A one-dimensional cluster ABC with contact forces

The real line holds one particle A of mass 4, one particle B of mass 4 and one particle C of mass 9. H = Σpᵢ²/2mᵢ + Σgᵢⱼδ(xᵢ − xⱼ) over three pairs (ħ = 1), where g(AB) = −2, g(AC) = −2 and g(BC) = 1. Is ABC stable, and where is the bottom E of its spectrum?

Decimal bounds, including those on the margin of stability, are rounded outwards (lower ones down, upper ones up). Percentages come from the printed bounds.

A pair of reduced mass μ has the cusp exp(−κ|x|), with κ = −μg: κ(AB) = 2 × 2 = 4, κ(AC) = 2 × 36/13 = 72/13 and κ(BC) = −1 × 36/13 = −36/13. So AB is bound at −½ × 4 × 2 = −4 and AC is bound at −½ × 72/13 × 2 = −72/13.

Hall–Post: the internal kinetic energy is the sum of the pairs' relative ones with weights (mᵢ + mⱼ)/17, and each weight divides that pair's energy. Dropping the BC repulsion leaves E ≥ −4/(8/17) − (72/13)/(13/17) = −5321/338 ≥ −15.7427.

Barta: E is at least the least Hψ/ψ of any positive ψ. The product ψ of the three cusps cancels every δ, and decays in each gap at the rate a = Σκ of the pairs spanning it. With vᵢ = −∂ᵢ ln ψ/mᵢ, the three orderings up to reflection have
ordering | a | v | Hψ/ψ = −Σ½mv² | probability
ABC | 124/13, 36/13 | −31/13, 22/13, 4/13 | −1922/169 − 968/169 − 72/169 = −2962/169 | 1/11
ACB | 124/13, 16/13 | −31/13, 12/13, 4/13 | −1922/169 − 648/169 − 32/169 = −2602/169 | 9/44
BAC | 16/13, 36/13 | −4/13, −5/13, 4/13 | −32/169 − 50/169 − 72/169 = −154/169 | 31/44
The least value, in ABC, proves E ≥ −2962/169 ≥ −17.5267. The probabilities go as 1/Πa, and averaging gives E ≤ −70/13 ≤ −5.3846.

The v need not be a gradient. Squaring ∂ᵢ + mᵢvᵢ proves E ≥ −max Σ½mv² whenever the separation speeds of two neighbours, before and after their exchange, add up to at least −2g: 4 for AB, 4 for AC and −2 for BC. The optimum rounds to this, with v reversed and negated in mirror images.
ordering | v | Σ½mv²
ABC | −1.57, 1.43, 0.06 | 9.0358
ACB | −1.8, 0.75, 0.12 | 9.04005
BAC | −1.53, −0.53, 0.92 | 9.0524
In ACB, for instance, AC has 2.55 + 1.45 = 4 with CAB and CB has −0.63 − 1.37 = −2 with ABC. Hence E ≥ −9.0524.

For an upper bound, let the rate in a gap depend freely on the two groups that it separates: a = 8.3 for A–BC, 3.3 for B–AC and 5.2 for C–AB.
ordering | probability, rounded to sum to 1 | v | Σ½mv² | contacts Σga
ABC | 0.1964 | −2.075, 0.775, 26/45 | 11.31 | −16.6 + 5.2 = −11.4
ACB | 0.3095 | −2.075, 5/9, 0.825 | 11.36 | −16.6 + 3.3 = −13.3
BAC | 0.4941 | −0.825, −0.475, 26/45 | 3.315 | −6.6 − 10.4 = −17
The unrounded entries give E ≤ −7.3779, and sums of 3, 8 and 24 such functions give −7.6067, −7.7626 and −7.7972 (0.71 s).

Against E ≤ −7.7972, relative gaps are 102% for Hall–Post, 125% for Barta and 16% for the unrounded v, whose bound is −9.0427 (10 ms). Dropping the BC repulsion lowers that to −10.526. Uncertified, the optimum's multipliers (and the trial state) give probability 0.320 (0.447) to BAC, 0.367 (0.337) to ACB and 0.313 (0.216) to ABC, while ⟨δ⟩ is 3.93 (3.44) for AB, 5.29 (5.20) for AC and 0.35 (1.71) for BC.

Thresholds are −72/13 for B + AC, −4 for C + AB and 0 for A + BC. So ABC is stable, by at least 2.2587 and at most 3.5043, against B + AC.